A Delsarte–Yudin test of a cyclic code of length 11 and dimension 5 over GF(3) with all antipodes as a ground state of −r on S²¹

N = 486 classical particles lie on the unit sphere in ℝ²², and r is the chord between two. The energy E sums −r over all 117855 pairs, and E₀ is its minimum. The candidate is the sequences of length 11 over GF(3) that obey the linear recurrence with characteristic polynomial z⁵ + z⁴ + 2z³ + z² + 2, with each symbol replaced by a vertex of an equilateral triangle centred at 0 and the whole vector normalized, together with their negatives.

Bounds are rounded outwards (lower ones down, upper ones up). Unlike other decimals, differences from a bound (also as percentages) use its printed value, and shares of the slack are rounded so that they add up.

Words that differ in w places have the inner product 1 − (3/22)w. The code is linear, and listing it gives each word's partners as 132 at w = 6, 110 at w = 9. The negatives repeat each count with the opposite sign.

With t = x·y = 1 − r²/2, a pair has f(t) = −(2 − 2t)^(1/2). The zonal polynomials of S²¹ are P₁ = t, P₂ = (22t² − 1)/21, P₃ = (8t³ − t)/7, P₄ = (208t⁴ − 48t² + 1)/161, P₅ = (728t⁵ − 260t³ + 15t)/483, … Decimals are calculated from unrounded values, and then rounded.
t | partners n | f | P₂ | P₃ | P₄ | P₅
−1 | 1 | −2 | 1 | −1 | 1 | −1
−5/22 | 110 | −1.5666989 | 1/154 | 355/18634 | −0.0057416 | −0.0016528
−2/11 | 132 | −1.53741223 | −1/77 | 178/9317 | −5263/2357201 | −0.0027105
2/11 | 132 | −1.2792043 | −1/77 | −178/9317 | −5263/2357201 | 0.0027105
5/22 | 110 | −1.24316312 | 1/154 | −355/18634 | −0.0057416 | 0.0016528
So E/N = ½ Σ n f = −341.439102. The candidate's structure factors S_k = 1 + Σ n P_k are S₁ = 0, S₂ = 0, S₃ = 0, S₄ = 31590/214291, S₅ = 0, so it's a 3-design. Any configuration's S_k are sums of squares, and for h = Σ c_k P_k,
2E/N = 486c₀ − h(1) + Σ n (f − h) + Σ_(k≥1) c_k S_k.
A bound needs h ≤ f and c₁, c₂, … ≥ 0.

In an ideal 4-design, the 485 partners would have Σt = −1, Σt² = 232/11, Σt³ = −1, Σt⁴ = 155/88. Radau quadrature puts them at −1 and the roots of 5304t² + 20t − 221, that is at −1, −0.206, 0.2022, with weights 0.92, 240, 244.08. Let h touch f nearby. The divided differences of f at −1, −1/5, −1/5, 1/5, 1/5 are
order 0: −2, −1.54919334, −1.54919334, −1.26491106, −1.26491106
order 1: 0.563508327, 0.645497224, 0.710705686, 0.790569415
order 2: 0.102486122, 0.163021154, 0.199659323
order 3: 0.0504458603, 0.0915954208
order 4: 0.0342913005
Newton's products expand as
t + 1 = 1 + P₁
(t + 1)(t + 1/5) = 27/110 + (6/5) P₁ + (21/22) P₂
(t + 1)(t + 1/5)² = 57/550 + (113/200) P₁ + (147/110) P₂ + (7/8) P₃
(t + 1)(t + 1/5)²(t − 1/5) = 109/22000 + (51/500) P₁ + (2667/7150) P₂ + (21/20) P₃ + (161/208) P₄
So h = −1.40593807 + 0.718491297 P₁ + 0.17803257 P₂ + 0.0801459932 P₃ + 0.0265427854 P₄. The slack f − h = (t + 1)(t + 1/5)²(t − 1/5)² f⁽⁵⁾(ξ)/120 is nonnegative, like every derivative of f. Hence E₀/N ≥ (486c₀ − h(1))/2 ≈ (486 × (−1.40593807) − (−0.40272542))/2, and
−341.44159 ≤ E₀/N ≤ −341.43910.

These bounds differ by 0.00249, which is 0.47% of the 0.526 saved over random positions. Of the slack, 4.6% comes from t = −5/22, 2.2% from t = −2/11, 4.1% from t = 2/11, 10.4% from t = 5/22 and 78.7% from S₄.

Lower degrees give −343.4 (degree 1, contacts at −0.002), −342.00 (degree 2, contacts at −1, 0.042) and −341.455 (degree 3, contacts at −0.232, 0.187).